Enclosing the natural occupation numbers of 1H-azepine

1H-Azepine, C₆H₇N, is the planar ring NH–CH–CH–CH–CH–CH–CH, numbered 1 to 7 in that order. The ring atoms lie on a circle in the yz plane, with z pointing from its centre to N1 and numbers increasing from +z towards +y, and outside bonds are radial. Its bonds, and their symmetric copies, are N1–C2 = 1.39, C2–C3 = 1.35, C3–C4 = 1.48, C4–C5 = 1.35, N–H = 1.01 and C–H = 1.09 Å. Ĥ is the Coulomb Hamiltonian of 8 π electrons (42 more are frozen) in 7 orbitals: π₁² π₂² π₃² π₄² of Hartree–Fock (RHF) in cc-pVDZ, and the 3 virtual π combinations closest to the STO-3G space. Its rounded integrals define a finite-basis problem, not the continuum one. Energies are in mEh, with totals counted from E(RHF) = −285.686 Eh. The Fock levels are π₁ −548 (53% on N1), π₂ −412 (32% each on C4 and C5), π₃ −385 (26% each on C3 and C6), π₄ −237 (20% on N1), π₅ 181 (21% each on C2 and C7), π₆ 365 (25% each on C2 and C7) and π₇ 421 (29% each on C4 and C5). Percentages are uncertified weights of orbitals on atoms and, below, of vectors in excitations i → a of the RHF determinant (only the largest are listed).

ψ is the lowest of 254 ¹A₁ states (in C₂v), and n₁ ≥ … ≥ n₇ are the eigenvalues of its spin-summed one-electron density matrix. Given sharp floors L under its energy and β under the next level, bound them from the energies E and occupations of trial states φ: the normalized Møller–Plesset wavefunctions through a given order. Bounds are rounded outwards. Widths are taken from the printed bounds; other table entries, intermediate steps and diagnostics use unrounded values.

As an exception, sums of occupations come from their rounded bounds. The margin (±) from Weyl's inequality is rounded up.

The second ¹A₁ level (65% π₄² → π₅²), rounded down, is β = 201. A verified Cholesky factorization of Ĥ − β plus a rank-one term proves that only ψ lies below it (this step needs the whole matrix, and is not timed below). A converged Temple bound gives L ≈ −76.863. By Eckart, the angle between φ and ψ has sin²θ ≤ (E − L)/(β − L). Half of any orbital's occupation is a probability, sin²α, and no measurement separates two states by more than their angle, so α moves by at most θ. By min–max this holds for each n_k.

Order 2 lies 4.0983 above L, so θ ≤ arcsin √(4.0983/277.863) ≈ 0.1218. Its n₅ = 0.0590 has α = 0.1726, so ψ's lies between 2 sin²(0.1726 − θ) and 2 sin²(0.1726 + θ), in [0.005, 0.169]. Its n₄ = 1.9460 has α = 1.4057, so ψ's lies between 2 sin²(1.4057 − θ) and 2 sin²(1.4057 + θ), in [1.839, 1.997]. Weyl's inequality with the trace distance gives only n₅ = 0.0590 ± 0.243, which does not even prove it positive. The last column divides by the uncertified true n₅ = 0.100.
φ | dimension | ms to find φ | E − L | θ ≤ | true θ (uncertified) | n₄ of φ | of ψ | n₅ of φ | of ψ | width/n₅
RHF | 1 | <0.1 | 76.9 | 0.554 | 0.32 | 2 | [1.446, 2] | 0 | [0, 0.554] | 5.5
order 1 | 49 | 0.6 | 15.9 | 0.242 | 0.16 | 1.9737 | [1.756, 2] | 0.0287 | [0, 0.251] | 2.5
order 2 | 218 | 1 | 4.10 | 0.122 | 0.083 | 1.9460 | [1.839, 1.997] | 0.0590 | [0.005, 0.169] | 1.6
order 3 | 254 | 1 | 1.16 | 0.0647 | 0.045 | 1.9287 | [1.873, 1.969] | 0.0779 | [0.035, 0.136] | 1.0
order 4 | 254 | 1 | 0.339 | 0.0350 | 0.025 | 1.9189 | [1.889, 1.945] | 0.0885 | [0.062, 0.120] | 0.58
order 6 | 254 | 2 | 0.0321 | 0.0108 | 0.0084 | 1.9106 | [1.901, 1.920] | 0.0972 | [0.088, 0.107] | 0.19
order 8 | 254 | 2 | 0.00379 | 0.00370 | 0.0031 | 1.9083 | [1.9052, 1.9114] | 0.0995 | [0.0963, 0.1028] | 0.065

With order 8's θ ≤ 0.00370:
occupation | φ's natural orbital | in φ | α | in ψ
n₁ | 76% π₁ | 1.9967 | 1.5299 | [1.9960, 1.9973]
n₂ | 72% π₂ | 1.9493 | 1.4109 | [1.9469, 1.9517]
n₃ | 100% π₃ | 1.9385 | 1.3945 | [1.9359, 1.9411]
n₄ | 85% π₄ | 1.9083 | 1.3550 | [1.9052, 1.9114]
n₅ | 99% π₅ | 0.0995 | 0.2249 | [0.0963, 0.1028]
n₆ | 100% π₆ | 0.0568 | 0.1694 | [0.0544, 0.0594]
n₇ | 99% π₇ | 0.0509 | 0.1602 | [0.0485, 0.0533]

The weak occupations, from n₅ on, add up to [0.199, 0.216], while 8 less the others gives [0.198, 0.216]. Between 0.02 and 1.98, a common rule for choosing active orbitals, lie n₂ to n₇, and provably no others. Lowering L by 0.1 would widen n₅ to [0.083, 0.117], by 1 to [0.053, 0.159] and by 10 to [0.002, 0.322].